Two-electron density-matrix bounds for quartet FeCH₂⁺, (9e, 7o)

The model geometry, chosen for the quartet, is planar C2v, with these bond lengths in Å: Fe–C 1.80; each C–H 1.11. Angle: H1–C–H2 114°. H is the Coulomb Hamiltonian of 9 electrons in the 7 natural orbitals of a ⁴B₂ CASSCF/def2-SVP solution, with 12 inner orbitals (7 a₁, 2 b₁, 3 b₂) kept full. This finite model is defined by its integrals in double precision, and its lower bounds say nothing about the continuum.

Orbitals (C2v labels; main atomic weights):
1 (a₂): Fe 3d
2 (a₁): σ(Fe–C); C 2p 64%, C 2s 13%
3 (b₁): π(Fe–C); Fe 3d 62%, C 2p 37%
4 (a₁), 5 (b₂), 6 (a₁): Fe 3d
7 (b₁): π*(Fe–C); C 2p 58%, Fe 3d 38%

The determinant Φ with occupations |2221110⟩ and unpaired spins up lies at −1300.8031 hartree. E is H's lowest quartet eigenvalue, in millihartree (mEh) from there, and −E will be called the correlation energy. How closely does each positivity condition bound E, and what does it forbid?

Energy bounds are rounded outwards (lower ones down, upper ones up). The gaps and percentages that follow come from the printed numbers, and are rounded down where marked ≥.

⟨H⟩ is linear in the one- and two-electron density matrices (the moments), so its minimum under conditions that every state obeys is a lower bound, here certified in interval arithmetic. The minimizing moments are called the optimum. With annihilators a, occupations n = a†a and their total N, ⟨B†B⟩ ≥ 0 for any linear combination B of monomials aa (D), a†a† (Q) or a†a (G). For aaa (T1) or a†aa (T2), the three-electron terms cancel in ⟨B†B + BB†⟩ ≥ 0. With S_z = S = 3/2, the sum rules are ⟨X(N↑ − 6)⟩ = ⟨X(N↓ − 3)⟩ = ⟨XS₊⟩ = 0 for X = 1 or a†a. They fix 15 ↑↑, 18 ↑↓ and 3 ↓↓ electron pairs, and 0, 4 and 6 hole pairs. The 493 distinct moments fill blocks of these sizes.
operators | A₁ | A₂ | B₁ | B₂
D, Q, ΔS_z = 0 | 15 | 10 | 14 | 10
D, Q, ΔS_z = ±1 | 4 | 5 | 7 | 5
G, ΔS_z = 0 | 30 | 20 | 28 | 20
G, ΔS_z = ±1 | 15 | 10 | 14 | 10
T1, ΔS_z = ±1/2 | 36 | 36 | 39 | 36
T1, ΔS_z = ±3/2 | 6 | 10 | 9 | 10
T2, ΔS_z = ±1/2 | 129 | 115 | 131 | 115
T2, ΔS_z = ±3/2 | 36 | 36 | 39 | 36

H couples Φ by V = 81 mEh to a function with occupations |2211111⟩ that lies Δ = 275 above it, so those two alone reach about Δ/2 − √(V² + Δ²/4) = −22. Full CI (60 ⁴B₂ functions) gives a state Ψ with the leading weights |2221110⟩ 0.661, |2211111⟩ 0.177, |2201112⟩ 0.153, |2112111⟩ 0.0058, |1212210⟩ 0.0010, |1211220⟩ 0.00039 and occupations 1.997, 1.993, 1.509, 1.007, 1.002, 1.000, 0.491. Another quartet lies only about 5.4 mEh higher, so an optimum may resemble a mixture of states more than Ψ. Ψ proves E ≤ −138.8423 and is numerically exact, so a lower bound's gap to that is its own slack. Among cheaper upper bounds, CISD (32 functions) gives −138.61 and CISDT (54 functions) gives −138.8335, with excitations counted by orbital occupations.

In the ladder, Pauli caps each spin orbital at one electron. An eigenvalue is the least value of a condition's mean square over B with coefficients of norm 1, and the last column has those below −10⁻⁵ of the next two conditions, at each optimum.
conditions | E ≥ | gap | gap over −E | seconds | eigenvalues
D | −4369 | 4230.1577 | 3047% | 0.08 | Q −2.4, G −13
D+Pauli | −3207 | 3068.1577 | 2210% | 0.08 | Q −1.0, G −5.9
DQ | −380 | 241.1577 | 174% | 0.08 | G −0.69, T1 −0.42
DG | −163.2 | 24.3577 | 18% | 0.2 | Q −0.093, T1 −0.071
DQG | −148.63 | 9.7877 | 7.0% | 0.2 | T1 −0.039, T2 −0.038
DQG+T1 | −141.02 | 2.1777 | 1.6% | 0.4 | T2 −0.0065
DQG+T2 | −139.468 | 0.6257 | 0.45% | 2.3 | T1 −0.014
DQG+T1+T2 | −138.9525 | 0.1102 | 0.079% | 2.8 | –

D alone lets orbital 6 [Fe 3d] hold 3.35 electrons, and Pauli closes 27% of the D gap.

The D+Pauli optimum violates Q, for example on orbitals 2 [σ(Fe–C)] and 7 [π*(Fe–C)]. For B = a†₂↑a†₇↑, B†B = (1−n₂↑)(1−n₇↑) = 1 − n₂↑ − n₇↑ + n₂↑n₇↑ has the rounded mean 0.000 in Ψ, but −0.961 in that optimum. In all, Q closes 92% of the D+Pauli gap. Imposing this inequality alone gives E ≥ −3199, or 0.3% of the gain from Q. All of Q on these 2 orbitals gives E ≥ −2959, or 8.8% of that gain.

The DQ optimum violates G, for example on orbitals 1, 5 [Fe 3d]. For B = a†₁↓a₅↓, B†B = (1−n₁↓)n₅↓ = n₅↓ − n₁↓n₅↓ has the mean 0.002 in Ψ, but −0.208 in that optimum. In all, G closes 96% of the DQ gap. Imposing this inequality alone gains next to nothing. All of G on these 2 orbitals gains next to nothing.

The DG optimum violates Q, for example on orbital 2 [σ(Fe–C)]. For B = a†₂↑a†₂↓, B†B = (1−n₂↑)(1−n₂↓) = 1 − n₂↑ − n₂↓ + n₂↑n₂↓ has the rounded mean 0.000 in Ψ, but −0.023 in that optimum. In all, Q closes 60% of the DG gap. Imposing this inequality alone gives E ≥ −162.1, or 7.5% of the gain from Q.

The DQG optimum violates T1, for example on orbitals 1, 6 [Fe 3d]. For B = a₆↓a₆↑a₁↓ (braces are anticommutators), {B†, B} = n₁↓n₆↑n₆↓ + (1−n₁↓)(1−n₆↑)(1−n₆↓) = 1 − n₁↓ − n₆↑ − n₆↓ + n₁↓n₆↑ + n₁↓n₆↓ + n₆↑n₆↓ has the rounded mean 0.000 in Ψ, but −0.020 in that optimum. In all, T1 closes 78% of the DQG gap. Imposing this inequality alone gives E ≥ −148.42, or 2.8% of the gain from T1. All of T1 on these 2 orbitals gives E ≥ −148.42, or 2.8% of that gain.

The DQG optimum violates T2, for example on orbitals 3 [π(Fe–C)], 4 [Fe 3d] and 7 [π*(Fe–C)]. Take B₁ = a†₄↓a₃↓a₃↑, B₂ = a†₄↓a₇↓a₇↑ and B₃ = a†₄↓a₇↑a₃↓.
rounded mean of | Ψ | DQG
{B₁†, B₁} = n₃↑n₃↓(1−n₄↓) + (1−n₃↑)(1−n₃↓)n₄↓ = n₄↓ + n₃↑n₃↓ − n₃↑n₄↓ − n₃↓n₄↓ | 0.662 | 0.663
{B₂†, B₂} = (1−n₄↓)n₇↑n₇↓ + n₄↓(1−n₇↑)(1−n₇↓) | 0.154 | 0.145
{B₃†, B₃} = n₃↓(1−n₄↓)n₇↑ + (1−n₃↓)n₄↓(1−n₇↑) | 0.058 | 0.067
{B₁†, B₂} = [(1−n₄↓) + n₄↓]a†₃↑a†₃↓a₇↓a₇↑ = a†₃↑a†₃↓a₇↓a₇↑ | −0.317 | −0.299
{B₁†, B₃} = −[n₃↓(1−n₄↓) − (1−n₃↓)n₄↓]a†₃↑a₇↑ = −(n₃↓ − n₄↓)a†₃↑a₇↑ | −0.190 | −0.183
{B₂†, B₃} = −[(1−n₄↓)n₇↑ − n₄↓(1−n₇↑)]a†₇↓a₃↓ = (n₄↓ − n₇↑)a†₇↓a₃↓ | 0.091 | 0.057
For B = 2B₁ + 3B₂ + 3B₃, the last column gives ⟨B†B + BB†⟩ = 4×0.663 + 9×0.145 + 9×0.067 − 12×0.299 − 12×0.183 + 18×0.057 = −0.198, against 0.110 in Ψ. In all, T2 closes 94% of the DQG gap. Imposing this 3×3 block alone gives E ≥ −148.42, or 2.3% of the gain from T2. All of T2 on these 3 orbitals gives E ≥ −148.15, or 5.2% of that gain.

The DQG+T1 optimum violates T2, for example on orbitals 1 [Fe 3d], 2 [σ(Fe–C)] and 4 [Fe 3d]. For B = a†₁↑a₄↓a₂↓, {B†, B} = (1−n₁↑)n₂↓n₄↓ + n₁↑(1−n₂↓)(1−n₄↓) = n₁↑ − n₁↑n₂↓ − n₁↑n₄↓ + n₂↓n₄↓ has the mean 0.0001 in Ψ, but −0.0008 in that optimum. In all, T2 closes 95% of the DQG+T1 gap. Imposing this inequality alone gains next to nothing. All of T2 on these 3 orbitals gains next to nothing.

The optima's moments, here and above, are uncertified. In this selection, n with no arrow counts both spins, and S is an orbital's spin.
rounded mean of | Ψ | DQG+T1+T2 | DQG+T1 | DQG | DQ
n₁ | 1.997 | 1.986 | 1.933 | 1.808 | 1.521
n₂ | 1.993 | 1.992 | 1.975 | 1.959 | 1.472
n₃ | 1.509 | 1.510 | 1.528 | 1.516 | 1.357
n₄ | 1.007 | 1.008 | 1.013 | 1.052 | 1.349
n₅ | 1.002 | 1.005 | 1.025 | 1.077 | 1.209
n₆ | 1.000 | 1.007 | 1.034 | 1.082 | 1.344
n₇ | 0.491 | 0.492 | 0.493 | 0.505 | 0.748
a†₇↑a†₇↓a₃↓a₃↑ | −0.317 | −0.317 | −0.310 | −0.299 | −0.404
a†₇↑a†₇↓a₁↓a₁↑ | −0.008 | −0.009 | −0.015 | −0.023 | −0.013
a†₇↑a†₇↓a₂↓a₂↑ | −0.008 | −0.007 | −0.010 | −0.007 | 0.007
S₅·S₆ | 0.249 | 0.247 | 0.236 | 0.209 | 0.101
S₄·S₆ | 0.247 | 0.245 | 0.235 | 0.218 | −0.005

So −138.9525 ≤ E ≤ −138.8423. CISD provably holds at least 138.61/148.63 ≥ 93.2% of the correlation energy by DQG, and 138.61/138.9525 ≥ 99.7% by DQG+T1+T2.